10 repelling beads joined by 9 springs into a star with arms of 1, 1, 1, 2, 2 and 2 springs

Classical beads a to j move in three dimensions. Each of the springs ab, bc, cd, ce, cf, cg, ci, gh, ij has the energy r²/2, and each of the 45 pairs of beads adds 1/r², r being their distance. Springs can cross. Enclose the lowest energy E₀.

Bounds are rounded outwards (lower ones down, upper ones up), the best c down, and energies in other dimensions up. Unless stated otherwise, gaps come from the printed bounds.

For any w > 0, 1/r² ≥ m(w) − wr²/2 with m = √(2w), and equality at w = 2/r⁴. Giving each pair a weight w leaves Σ m(w) plus a quadratic form in the positions, with the matrix Ω = L − L(w), where L is the springs' graph Laplacian and L(w) that of the weights. So Ω ⪰ 0 proves E₀ ≥ Σ m(w).

Equal weights. The degrees are 1, 2, 6, 1, 1, 1, 2, 1, 2, 1, and det(λ − L) = λ(λ − 1)²(λ² − 3λ + 1)²(λ³ − 10λ² + 22λ − 10). Its lowest nonzero root, 0.38197, must cover the eigenvalue 10w of L(w), so w = 0.03819 (rounded down) and E₀ ≥ 12.43.

Paths. There are 9, 18, 15, 3 pairs at graph distances D = 1, 2, 3, 4. Try w = c/D⁴. By Cauchy–Schwarz a pair's r² is at most D times the sum of r² along a shortest path, so it loads each spring there by c/D³, shared equally among such paths. The loads, divided by c, are
bc cg ci: 1 + 6/8 + 7/27 + 2/64 = 2.0405
cd ce cf: 1 + 5/8 + 3/27 = 1.7361
ab gh ij: 1 + 1/8 + 5/27 + 2/64 = 1.3414
Loads up to 1 keep Ω ⪰ 0, so c ≈ 0.4901. The unrounded c gives m ≈ 0.9900, 0.2475, 0.1100, 0.0619 and E₀ ≥ 15.20. Testing Ω directly allows c = 0.6222, for 17.12.

Free weights. E is convex in the Gram matrix of the beads, so its minimum in 9 dimensions is easy to find, and its unrounded distances give the best w, here rounded down.
pairs | D | r | w | m | r in 3D
ab gh ij | 1 | 1.285 | 0.734 | 1.2116 | 1.29
bc cg ci | 1 | 1.545 | 0.35 | 0.8367 | 1.56–1.57
cd ce cf | 1 | 1.433 | 0.474 | 0.9737 | 1.43–1.45
ac ch cj | 2 | 2.830 | 0.0311 | 0.2494 | 2.85–2.86
bd be bf dg di eg ei fg fi | 2 | 2.293 | 0.0723 | 0.3803 | 2.06–3.01
bg bi gi | 2 | 2.466 | 0.054 | 0.3286 | 2.29–3.14
de df ef | 2 | 2.185 | 0.0877 | 0.4188 | 2.02–2.87
ad ae af dh dj eh ej fh fj | 3 | 3.392 | 0.0151 | 0.1738 | 3.09–4.29
ag ai bh bj gj hi | 3 | 3.584 | 0.0121 | 0.1556 | 3.35–4.42
ah aj hj | 4 | 4.541 | 0.0047 | 0.0970 | 4.21–5.70
Ω has the diagonal 0.156, 0.567, 3.435, 0.088, 0.088, 0.088, 0.567, 0.156, 0.567, 0.156, and exact elimination finds only the positive pivots 0.156, 0.113, 0.284, 0.002, 0.001, 0.0009, 0.258, 0.0006, 0.003. So E₀ ≥ 18.26. Weights of 14 digits (<0.01 s) give 18.27, and with the best of 150 descents in 3D,
18.27 ≤ E₀ ≤ 18.58.

Relative to the upper bound, the gap is 33% with equal weights, 18% with paths, 7.9% with the best c and 1.7% with free weights. The relaxed optimum spans 5 dimensions (numerically), with Σx² = 13.3, 13.3, 5.00, 2.39, 2.39 along its principal axes. The trial has Σx² = 21.2, 12.3, 4.11. Of the gap, from unrounded values, 0.1% is the quadratic form Ω, and the tangents lose 99.9%, led by the rows of bd (33.3%), de (24.5%) and bg (15.4%). The best energies found in 1D (32.36) and in 2D (19.60) obey the same bound.